Certified correlations of the spin-1 Heisenberg bond-alternating chain

Each cell n ∈ ℤ has spins aₙ and bₙ of length 1 (ħ = 1), and

H = Σₙ [aₙ·bₙ − 0.75 bₙ·aₙ₊₁].

Bound the mean of O = (aₙ·bₙ)², averaged over n, in every ground state, and then other correlations.

Bounds are rounded outwards (lower ones down, upper ones up). Widths come from the printed bounds.

The spectrum of O runs from 1 to 4. A matrix-product state of bond dimension χ = 48 has energy at most U = −2.2982 per cell. A ground state of H is a trial state for H + tΣₙO, so if that operator's energy is at least L(t), then t⟨O⟩ ≥ L(t) − U.

For t = 0.25, that operator is the sum of the translates of

K = a₁·b₁ − 0.75 b₁·a₂ + 0.25 (a₁·b₁)².

For total spin 1, with a₁ + b₁ of length 0, 1 or 2, the matrix is [[−1, −√3/2, 0], [−√3/2, −3/8, −√15/8], [0, −√15/8, 19/8]]. The sectors of K begin at 0 for total spin 0, −1.628 for 1, (1 − √37)/4 ≈ −1.271 for 2 and 0.5 for 3. The lowest is a root of 32λ³ − 32λ² − 124λ + 21. So ⟨O⟩ ≥ (−1.628 + 2.2982)/0.25 ≥ 2.680.

For t = −1, take

K = a₁·b₁ − 0.75 b₁·a₂ − (a₁·b₁)².

For total spin 1, with a₁ + b₁ of length 0, 1 or 2, the matrix is [[−6, −√3/2, 0], [−√3/2, −13/8, −√15/8], [0, −√15/8, 9/8]]. The sectors of K begin at −1.25 for total spin 0, −6.1663 for 1, −(4 + √37)/4 ≈ −2.521 for 2 and −0.75 for 3. The lowest is a root of 32λ³ + 208λ² + 6λ − 369. So ⟨O⟩ ≤ (−6.167 + 2.2982)/(−1) ≤ 3.869.

Averaged over translations, any state's density matrix on the consecutive sites a₁, b₁, a₂, b₂, a₃, b₃, a₄ (written a₁…a₄) has equal marginals on its first and last five spins. Minimizing the energy over all such matrices, at round values of t picked with hindsight from the optimization below, gives:

t | L(t) | ⟨O⟩
−0.5 | −4.144 | ≤ 3.692
−0.2 | −3.0171 | ≤ 3.595
−0.1 | −2.6591 | ≤ 3.609
0.05 | −2.1521 | ≥ 2.922
0.1 | −1.9935 | ≥ 3.047
0.2 | −1.6944 | ≥ 3.019

With t optimized for each side (in places only coarsely), and shown rounded, the interval closes as follows. Each row rests on separate certificates, which are not printed. Widths are fractions of the operator's spectral range.

best cluster tried of each length, by L(0) | L(0) | best t found (lower, upper) | ⟨O⟩ | width | time
a₁b₁a₂ | −2.429 | 0.345, −0.7804 | 2.725 to 3.866 | 38% | 0.3 s
a₁…b₂ | −2.429 | 0.345, −0.828 | 2.725 to 3.866 | 38% | 0.07 s
a₁…a₃ | −2.345 | 0.2061, −0.295 | 2.898 to 3.697 | 27% | 0.1 s
b₁…a₄ | −2.323 | 0.144, −0.192 | 3.025 to 3.631 | 20% | 0.3 s
a₁…a₄ | −2.317 | 0.124, −0.155 | 3.054 to 3.589 | 18% | 1 s

Without any U, a₁…a₄ allows 1 to 4; with U = −1.74999 (χ = 1), 1.638 to 4; with U = −2.134 (χ = 2), 2.417 to 3.955; with U = −2.2895 (χ = 4), 2.991 to 3.638; with U = −2.2948 (χ = 8), 3.028 to 3.610.

The same method bounds other means. The last two columns, from the density matrix that gives L(0) and from the trial state, are uncertified.

operator | spectral range | proved on a₁…a₄ | width | at L(0) | trial state
aₙ·bₙ | 3 | −1.859 to −1.664 | 6.5% | −1.769 | −1.782
bₙ·aₙ₊₁ | 3 | 0.585 to 0.846 | 8.7% | 0.730 | 0.688
(aₙ·bₙ)² | 3 | 3.054 to 3.589 | 18% | 3.336 | 3.375
(bₙ·aₙ₊₁)² | 3 | 1.008 to 1.103 | 3.2% | 1.043 | 1.055
aₙ·aₙ₊₁ | 3 | −0.982 to −0.643 | 11% | −0.825 | −0.755
aₙ·bₙ₊₁ | 3 | 0.569 to 0.844 | 9.2% | 0.724 | 0.634
bₙ·aₙ₊₂ | 3 | −0.894 to −0.347 | 18% | −0.645 | −0.440
aₙ·aₙ₊₂ | 3 | 0.304 to 0.800 | 17% | 0.610 | 0.372
aₙ·bₙ₊₂ | 3 | −0.894 to −0.257 | 21% | −0.645 | −0.332

These averages over n have consequences. The spins aₙ and bₙ are entangled for at least some n, as −1.664 < −1, the limit for separable states.